Exactly solvable pieces for the SU(3) Heisenberg model on a partly triangle-decorated square-octagon lattice, J = (1, 1, 1)

SU(3) spins, each with three colours, sit on the infinite square-octagon lattice with an extra site joined to both ends of each bond of one kind. Its 2D cell has eight sites (A1 to A4, B1 to B4), and A4(0,−1) is A4 shifted by (0,−1) cells. Each cell's 14 bonds form three symmetry classes:
class 1, J₁ = 1: A1–A2, A1–A3, A2–A4, A3–A4 (original bonds, making squares)
class 2, J₂ = 1: A1–B1, A1–B4, A2–B1, A2–B2, A3–B3, A3–B4, A4–B2, A4–B3 (making octagons)
class 3, J₃ = 1: A1–A4(0,−1), A2–A3(−1,0) (original bonds, making dimers)
H = Σ J Pᵢⱼ counts each bond once, and Pᵢⱼ swaps two sites' colours. Bound the ground-state energy per site, e.

Decimal bounds are rounded outwards (lower ones down, upper ones up). Gaps and percentages come from the printed numbers.

Let pₖ be the mean of ⟨P⟩ over class k. The classes have 1/2, 1 and 1/4 bonds per site, so e = (1/2)p₁ + p₂ + (1/4)p₃. An operator inequality on a small piece, averaged over its symmetry copies, constrains p₁, p₂ and p₃ in any state. Minimizing e under such constraints gives a lower bound. A piece's sites are numbered as listed. The sum C of all swaps within a set equals Σ (column − row) over the boxes of its Young diagram, which has at most three rows, and subsets' diagrams combine by the Littlewood–Richardson rule. Diagrams are given by row lengths, in the order of the C terms.

Single bonds allow −1 ≤ p₁, p₂, p₃ ≤ 1, so e ≥ −7/4, with the optimum p = (−1, −1, −1).

Stars.
(a) On the three-arm star {A1, B1, B4, A4(0,−1)}, P₁₂+P₁₃+P₁₄ = C(1…4) − C(2…4) has minimum −2, at [2,1,1] [2,1] (C = −2, 0), and next −1, at [3,1] [3] (C = 2, 3). Its bonds 1–2, 1–3 (class 2) and 1–4 (class 3) give 2p₂ + p₃ ≥ −2, which the last optimum's −3 violates.
(b) On the four-arm star {A1, A2, A3, B1, B4}, P₁₂+P₁₃+P₁₄+P₁₅ = C(1…5) − C(2…5) has minimum −2, at [2,2,1] [2,2] (C = −2, 0) and [3,1,1] [3,1] (C = 0, 2), and next −1, at [4,1] [4] (C = 5, 6). Its bonds 1–2, 1–3 (class 1) and 1–4, 1–5 (class 2) give 2p₁ + 2p₂ ≥ −2, which the last optimum's −4 violates.
By (a) and (b), e = (1/4)(2p₂ + p₃) + (1/4)(2p₁ + 2p₂) ≥ −1/2 − 1/2 = −1, now at p = (0, −1, 0).

Simplices gain nothing, as p = (0, −1, 0) still satisfies the one inequality kept for these pieces: p₁ + 2p₂ ≥ −3, from equal weights on the triangle {A1, A2, B1}.

Complete multipartite pieces.
(c) On the square {A1, A4, A2, A3} (opposite corners first), P₁₃+P₁₄+P₂₃+P₂₄ = C(1…4) − C(3,4) − C(1,2) has minimum −2, at [2,1,1] [2] [1,1] (C = −2, 1, −1) and [2,2] [2] [2] (C = 0, 1, 1), up to swapping like groups of sites, and next 0, for example at [2,1,1] [1,1] [1,1] (C = −2, −1, −1). Its four bonds of class 1 give 4p₁ ≥ −2, which the last optimum's 0 satisfies.
They gain nothing, as p = (0, −1, 0) still satisfies the one inequality kept for these pieces.

Pieces with weighted inner bonds.
(d) On the triangle {B1, A1, A2}, 2(P₁₂+P₁₃) − P₂₃ = 2C(1…3) − 3C(2,3) has minimum −3, at [1³] [1,1] (C = −3, −1) and [2,1] [2] (C = 0, 1), and next 3, for example at [2,1] [1,1] (C = 0, −1). Its bonds 2–3 (class 1) and 1–2, 1–3 (class 2), counted with their weights, give −p₁ + 4p₂ ≥ −3, which the last optimum's −4 violates.
The new optimum also rests on a piece of an earlier kind.
(e) On the five-arm star {A1, A2, A3, B1, B4, A4(0,−1)}, P₁₂+P₁₃+P₁₄+P₁₅+P₁₆ = C(1…6) − C(2…6) has minimum −2, at [3,2,1] [3,2] (C = 0, 2) and [4,1,1] [4,1] (C = 3, 5), and next −1, for example at [2³] [2,2,1] (C = −3, −2). Its bonds 1–2, 1–3 (class 1), 1–4, 1–5 (class 2) and 1–6 (class 3) give 2p₁ + 2p₂ + p₃ ≥ −2, which the last optimum's −2 just meets.
By (b), (e) and (d), e = (1/20)(2p₁ + 2p₂) + (1/4)(2p₁ + 2p₂ + p₃) + (1/10)(−p₁ + 4p₂) ≥ −1/10 − 1/2 − 3/10 = −9/10, now at p = (−1/5, −4/5, 0).

Trial states give upper bounds.
A group of n sites, antisymmetrized in n colours, has P = −1 inside. Between groups of n and m sites with s colours in common, ⟨P⟩ = s/(nm).
Colour {A1, B1, B4} with 1,2,3, {A2, B2} with 1,2 and {A3, A4, B3} with 1,2,3, and repeat in every cell. Then p₁ = (−1 + 3 × 1/3)/4 = 0, p₂ = (5 × (−1) + 3 × 1/3)/8 = −1/2 and p₃ = 1/3, so e ≤ −5/12 < −0.4166.
Random colours have e = 7/12, and the trial state gains 1 on that.

Each row keeps the pieces above it, except in the last column. Gaps run from the exact fractions above to the −5/12 of the trial state, relative to that gain.
pieces added | inequalities kept for these pieces (the strongest for each left side) | e ≥ | gap | e ≥ from these and single bonds
single bonds | 6 | −1.7500 | 133% | −1.7500
stars | 13 | −1.0000 | 58% | −1.0000
simplices | 1 | −1.0000 | 58% | −1.7500
complete multipartite pieces | 1 | −1.0000 | 58% | −1.5000
pieces with weighted inner bonds | 10 | −0.9000 | 48% | −1.7500
The last column also rests on:
  for complete multipartite pieces, e = p₂ + (1/4)p₃ + (1/8)(4p₁) ≥ −1 − 1/4 − 1/4 = −3/2
Of the inequalities kept in all rows together, 19 aren't printed above, as no bound in the table needs them.

So −0.9000 ≤ e ≤ −0.4166. The trial state leaves slack 1 in (b), 4/3 in (e) and 1 in (d). Multiplied by 1/20, 1/4 and 1/10, that is 10%, 69% and 21% of the gap of 29/60. With e ≤ −5/12, single bonds and the lettered inequalities force −0.500 ≤ p₁ ≤ 0.734; −0.800 ≤ p₂ ≤ 0.084.

With unweighted pieces alone, the bound depends on the number of colours as follows:
colours | inequalities that decide | e ≥
2 | p₃ ≥ −1 (bond); p₁ + 2p₂ ≥ 0 (triangle) | −1/4
3 | 2p₂ + p₃ ≥ −2 (three-arm star); 2p₁ + 2p₂ ≥ −2 (four-arm star) | −1
4 | p₂ ≥ −1 (bond); 2p₁ + 2p₂ + p₃ ≥ −3 (five-arm star) | −5/4
5 | p₂ ≥ −1 (bond); 2p₁ + 2p₂ + p₃ ≥ −4 (five-arm star) | −3/2
6 or 8 | p₁ ≥ −1 (bond); p₂ ≥ −1 (bond); p₃ ≥ −1 (bond) | −7/4